Lehmann's bounds on four ¹A′ levels of BH₂⁵⁺ (isosceles triangle with apex angle 90°, R = 1 bohr)

Two electrons move in the continuum around fixed nuclei: B and H(2) are each a distance R from H(1), at an angle of 90°, where R = 1. In atomic units Ĥ = h₁ + h₂ + 1/r₁₂, with h = −∇²/2 − 5/r_B − 1/r_H(1) − 1/r_H(2). Energies omit the nuclear repulsion, 1/1 + 5/1 + 5/1.414 ≈ 9.536. The point group is Cs, with B at (0.32, 0, 0), H(1) at (−0.57, −0.45, 0) and H(2) at (−1.02, 0.45, 0). In the sector ¹A′ (totally symmetric), the levels are E₀ ≤ E₁ ≤ …, with each multiplet counted once. Enclose the lowest few together.

Energy bounds are rounded outwards (lower ones and ρ down, upper ones up), and certified gaps are rounded up. Heights above E₀ and their percentages come from the printed bounds.

The states of h below −1.94 are counted by the eigenvalues above 1 of its Birman–Schwinger kernel. Expanding that in 1518 Sturmians, with a bound on the rest, shows that eigenvalue number 15 is at most 0.932, so there are only 14: 10×a′ + 4×a″. Gaussian orbitals |i⟩ approximate those, and 11×a′ + 4×a″ more allow for correlation. Bounds on their residuals prove h ≥ Σ eᵢ|i⟩⟨i| − 1.94(1 − P), where P projects on all 29. These are the main ones used below, with their radius about the centre of charge, their mean inverse distance from each kind of centre (which shows where they sit) and their e:

orbital | √⟨r²⟩ | ⟨1/r_B⟩ | ⟨1/r_H(1)⟩ | ⟨1/r_H(2)⟩ | e
1a′ | 0.465 | 4.99 | 1.01 | 0.71 | −14.216
2a′ | 0.921 | 1.28 | 1.69 | 1.17 | −5.673
3a′ | 1.03 | 1.28 | 0.96 | 0.82 | −4.738
4a′ | 1.3 | 1.32 | 0.65 | 0.52 | −4.253
5a′ | 1.5 | 0.87 | 0.84 | 1.27 | −3.123
6a′ | 1.6 | 0.80 | 0.98 | 0.76 | −2.844
7a′ | 2.0 | 0.65 | 0.71 | 0.58 | −2.548

Without repulsion a configuration has its bare energy, the sum of its e. A state with an electron outside P is only known to lie above −14.216 − 1.94 = −16.156, a ceiling on every bound from these orbitals. Bazley's projection restores part of the repulsion: by Cauchy–Schwarz, 1/r₁₂ is at least the operator that is (Q r₁₂ Q)⁻¹ on a set Q of configurations and 0 elsewhere, so that replacement lowers every level.

Alone in Q, a configuration is lifted by 1/⟨r₁₂⟩, which is less than its true ⟨1/r₁₂⟩, while the others stay at their bare energies. The lowest few are:

sector | configuration | bare | ⟨r₁₂⟩ | bare + 1/⟨r₁₂⟩ | ⟨1/r₁₂⟩
¹A′ | (1a′)² | −14.216 − 14.216 = −28.432 | 0.4383 | −26.15 | 3.12
¹A′ | 1a′ 2a′ | −14.216 − 5.673 = −19.889 | 1.047 | −18.93 | 1.28
¹A′ | 1a′ 3a′ | −14.216 − 4.738 = −18.954 | 0.9850 | −17.94 | 1.33
¹A′ | 1a′ 4a′ | −14.216 − 4.253 = −18.469 | 1.097 | −17.56 | 1.28
¹A′ | 1a′ 5a′ | −14.216 − 3.123 = −17.339 | 1.592 | −16.71 | 0.874
¹A′ | 1a′ 6a′ | −14.216 − 2.844 = −17.060 | 1.571 | −16.42 | 0.813
¹A′ | 1a′ 7a′ | −14.216 − 2.548 = −16.764 | 1.976 | −16.26 | 0.644

That projection supplies a ρ ≤ Eₙ. Take the lowest n Ritz functions ψ of K correlated Gaussians, with upper bounds λ and residuals r = (Ĥ − λ)ψ. If their matrix of (Ĥ − x)(Ĥ − ρ) has k negative eigenvalues, then at least k levels lie between x and ρ, so Eₙ₋ₖ > x. That is Lehmann's bound. Even with half its kinetic energy, h is certified to stay above −29. So with T the electrons' kinetic energy and any s > 0, Ĥ + c ≥ (T + s)/2 for c = 58 + s/2. Dividing the product by Ĥ + c gives a weighted bound, in which (ρ + c)μ takes the place of ‖r‖² when x is near λ, for a certified μ ≥ 2⟨r|(T + s)⁻¹|r⟩. For comparison, "one by one" estimates the gap from applying that to single functions from the top down, each taking as its ρ the better of the result for the level above and Bazley's bound on it.

¹A′ has 21·22/2 (a′⊗a′) + 8·9/2 (a″⊗a″) = 267 configurations. With Q made from the lowest orbitals:

orbitals | size of Q | E₀ ≥ | E₁ ≥ | E₂ ≥ | E₃ ≥ | E₄ ≥
1 | 1 | −26.151 | −19.889 | −18.954 | −18.469 | −17.339
2 | 3 | −26.118 | −18.954 | −18.911 | −18.469 | −17.339
3 | 6 | −26.115 | −18.909 | −18.469 | −17.937 | −17.339
4 | 7 | −26.112 | −18.908 | −18.469 | −17.937 | −17.339
6 | 16 | −26.061 | −18.874 | −17.931 | −17.517 | −17.060
9 | 31 | −26.053 | −18.855 | −17.920 | −17.512 | −16.677
14 | 65 | −26.041 | −18.852 | −17.886 | −17.477 | −16.652
21 | 141 | −25.967 | −18.803 | −17.840 | −17.413 | −16.594
29 | 267 | −25.668 | −18.740 | −17.779 | −17.343 | −16.539

Take n = 4, ρ = −16.539, s = 20 and c = 68. In brackets is each Ritz value's gap to its weighted lower bound, with both rounded outwards:

K | λ₀ | λ₁ | λ₂ | λ₃ | seconds
8 | −24.987 (31.561) | −18.057 (28.006) | −17.159 (20.075) | −16.793 (13.324) | 0.4
16 | −25.410 (6.140) | −18.498 (9.956) | −17.488 (8.665) | −17.147 (5.639) | 0.6
32 | −25.450 (0.219) | −18.658 (2.795) | −17.693 (3.275) | −17.281 (2.328) | 1.4
64 | −25.463 (0.041) | −18.698 (0.312) | −17.744 (0.540) | −17.304 (0.569) | 3.4
128 | −25.4661 (0.0052) | −18.704 (0.054) | −17.751 (0.115) | −17.308 (0.107) | 11
256 | −25.46640 (0.00070) | −18.7052 (0.0083) | −17.752 (0.026) | −17.309 (0.019) | 34

At K = 256, the certified gaps compare with the estimates from the matrix's diagonal alone:

level | ‖r‖²/(ρ − λ) | unweighted gap | μ(ρ + c)/(ρ − λ) | weighted gap | one by one
E₀ | 7.89/8.92740 ≈ 0.88 | 3.0 | 0.000121·51.461/8.92740 ≈ 0.00070 | 0.00070 | 0.00088
E₁ | 9.24/2.1662 ≈ 4.3 | 7.6 | 0.000341·51.461/2.1662 ≈ 0.0081 | 0.0083 | 0.018
E₂ | 9.30/1.213 ≈ 7.7 | 7.7 | 0.000597·51.461/1.213 ≈ 0.025 | 0.026 | 0.071
E₃ | 8.51/0.770 ≈ 11 | 5.7 | 0.000273·51.461/0.770 ≈ 0.018 | 0.019 | 0.018

Unweighted, λ − ‖r‖²/(ρ − λ) is lower for the top function (about −28.31) than for the first (−26.35), and counting down from ρ gives the lowest bound to E₀.

level | leading configurations (uncertified) | best enclosure | height above E₀
E₀ | (1a′)² 98% | [−25.46710, −25.46640] | —
E₁ | 1a′ 2a′ 96% | [−18.7135, −18.7052] | [6.75290, 6.76190] (±0.067%)
E₂ | 1a′ 3a′ 94% | [−17.778, −17.752] | [7.68840, 7.71510] (±0.17%)
E₃ | 1a′ 4a′ 94% | [−17.328, −17.309] | [8.13840, 8.15810] (±0.12%)